A rotating quantum dot: 5 spin-polarized electrons with angular momentum 17 at coupling 1/2

In the 2D continuum and in oscillator units, 5 spin-polarized electrons have H = Σ (pᵢ² + rᵢ²)/2 + Σ 1/(2rᵢⱼ), with ten pairs. Bound the lowest energy E with total angular momentum 17.

Final and intermediate bounds are rounded outwards (lower ones down, upper ones up), with their coefficients rounded in the safe direction. Gaps come from the printed bounds.

1. No repulsion. Angular momentum 17 takes at least 17 quanta, so E ≥ 17 + 5 = 22.

2. A tangent. 1/r is convex in r², so 1/r ≥ 3/(2d) − r²/(2d³) for any d > 0, which leaves a solvable oscillator. The sum of rᵢⱼ² is the particle number times the sum of squared distances from the centre of mass, so only the relative modes soften, to a frequency Ω. Here Ω² = 1 − 2.5/d³ and the constant is 7.5/d. The 17 quanta cost 1 each in the centre of mass and Ω < 1 otherwise, so with zero-point motion the oscillators give at least 1 + 21Ω. At and near the optimized d:
d = 3: Ω = √(1 − 2.5/3³) ≥ 0.9525 and E ≥ 1 + 21·0.9525 + 7.5/3 = 23.5025
d = 3.3: Ω = √(1 − 2.5/3.3³) ≥ 0.9645 and E ≥ 1 + 21·0.9645 + 7.5/3.3 ≥ 23.5272
d = 4.1: Ω = √(1 − 2.5/4.1³) ≥ 0.9816 and E ≥ 1 + 21·0.9816 + 7.5/4.1 ≥ 23.4428

3. The hyperradius. With ρ² = Σ rᵢⱼ²/5, convexity bounds the repulsion by g/ρ, where g = (1/2)·10^(3/2)/√5 ≥ 7.0710. States with exactly 17 quanta have densities ρʲexp(−ρ²) with j ≤ 41, so ⟨ρ⟩ ≤ Γ(43/2)/Γ(21) ≤ 4.5554, and the others lie at least 2 higher. By Bazley's projection, E ≥ 22 + min(7.0710/4.5554, 2) ≥ 23.5522.

4. A determinant. Fill the unit oscillator's orbitals, labelled by right and left circular quanta: (1,0) (2,0) (3,0) (5,0) (6,0) for all spins parallel. The pair distribution follows from the form factors ⟨a|e^(ik·r)|b⟩, quoted without e^(−x/2), where x = k²/2. Each mode contributes the Laguerre polynomial Lₙ(y) on the diagonal, and the squared modulus (m!/n!)y^(n−m)[Lₘ^(n−m)(y)]² between m < n quanta, with y = x/2. The squared form factors between different orbitals are x − x²/2 + x³/16 for (1,0)(2,0); 3x²/8 − x³/8 + x⁴/96 for (1,0)(3,0); 5x⁴/384 − x⁵/384 + x⁶/7680 for (1,0)(5,0); x⁵/640 − x⁶/3840 + x⁷/92160 for (1,0)(6,0); 3x/2 − 3x²/2 + x³/2 − x⁴/16 + x⁵/384 for (2,0)(3,0); 5x³/24 − 5x⁴/48 + 7x⁵/384 − x⁶/768 + x⁷/30720 for (2,0)(5,0); 5x⁴/128 − x⁵/64 + 17x⁶/7680 − x⁷/7680 + x⁸/368640 for (2,0)(6,0); 5x²/4 − 5x³/4 + 15x⁴/32 − x⁵/12 + 23x⁶/3072 − x⁷/3072 + x⁸/184320 for (3,0)(5,0); 5x³/12 − 5x⁴/16 + 23x⁵/256 − 29x⁶/2304 + 7x⁷/7680 − x⁸/30720 + x⁹/2211840 for (3,0)(6,0); 3x − 15x²/2 + 115x³/16 − 55x⁴/16 + 89x⁵/96 − 0.15x⁶ + 23x⁷/1536 − 17x⁸/18432 + 5x⁹/147456 − x¹⁰/1474560 + x¹¹/176947200 for (5,0)(6,0).
The diagonal form factors sum to 5 − 17x/2 + 29x²/8 − 31x³/48 + 5x⁴/96 − 7x⁵/3840 + x⁶/46080, whose square is 25 − 85x + 217x²/2 − 817x³/12 + 1577x⁴/64 − 715x⁵/128 + 6343x⁶/7680 − 207x⁷/2560 + 107x⁸/20480 − 241x⁹/1105920 + 247x¹⁰/44236800 − 7x¹¹/88473600 + x¹²/2123366400.
Exchange removes the sum of all squared moduli, 5 − 6x + 41x²/4 − 37x³/6 + 139x⁴/64 − 337x⁵/640 + 757x⁶/7680 − 7x⁷/512 + 53x⁸/40960 − 173x⁹/2211840 + 7x¹⁰/2457600 − x¹¹/17694720 + x¹²/2123366400.
Halving the rest, Σ⟨e^(ik·rᵢⱼ)⟩ = (10 − 79x/2 + 393x²/8 − 743x³/24 + 719x⁴/64 − 2.5296875x⁵ + 931x⁶/2560 − 43x⁷/1280 + 161x⁸/81920 − 103x⁹/1474560 + 121x¹⁰/88473600 − x¹¹/88473600)e^(−x). By Fourier transformation, xʲe^(−x) adds to ⟨rˢ⟩ the Gaussian's value times (−s/2)(1 − s/2)…(j − 1 − s/2).
In Σ⟨1/rᵢⱼ⟩ the powers of x count as 1, 1/2, 3/4, 15/8, … times √(π/2), which gives (10 − 79/4 + 1179/32 − 3715/64 + 75495/1024 − 305991/4096 + 1935549/32768 − 1162161/32768 + 65270205/4194304 − 78873795/16777216 + 117366249/134217728 − 20369349/268435456)·√(π/2) ≤ 4.1717.
Its centre of mass isn't in the ground state, so the determinant is kept whole, with the oscillator energy 22, half of it kinetic.

5. The upper bound. Stretching that state by t gives ⟨H⟩ ≤ 11/t² + 11t² + 2.0859/t. At t = 1.023, E ≤ 24.0618.

Result: 23.5522 ≤ E ≤ 24.0618. Relative to the trial energy's rise above step 1, 2.0618, the gaps are 25.9% (tangent) and 24.7% (hyperradius).

The single tangent and the same determinant at other couplings, with gaps relative to the upper bound's rise above 22:
Coupling 0.1: 22.30804 ≤ 1 + 21·√(1 − 0.5/3.25³) + 1.5/3.25 ≤ E ≤ 11(1.005² + 1/1.005²) + 0.41717/1.005 ≤ 22.41619, a gap of 26.0%
Coupling 0.3: 22.9206 ≤ 1 + 21·√(1 − 1.5/3.3³) + 4.5/3.3 ≤ E ≤ 11(1.014² + 1/1.014²) + 1.25151/1.014 ≤ 23.2428, a gap of 25.9%
Coupling 0.75: 24.2832 ≤ 1 + 21·√(1 − 3.75/3.3³) + 11.25/3.3 ≤ E ≤ 11(1.035² + 1/1.035²) + 3.128775/1.035 ≤ 25.0751, a gap of 25.8%
Coupling 1.25: 25.772 ≤ 1 + 21·√(1 − 6.25/3.4³) + 18.75/3.4 ≤ E ≤ 11(1.06² + 1/1.06²) + 5.214625/1.06 ≤ 27.070, a gap of 25.6%
Coupling 2.5: 29.389 ≤ 1 + 21·√(1 − 12.5/3.5³) + 37.5/3.5 ≤ E ≤ 11(1.11² + 1/1.11²) + 10.42925/1.11 ≤ 31.877, a gap of 25.2%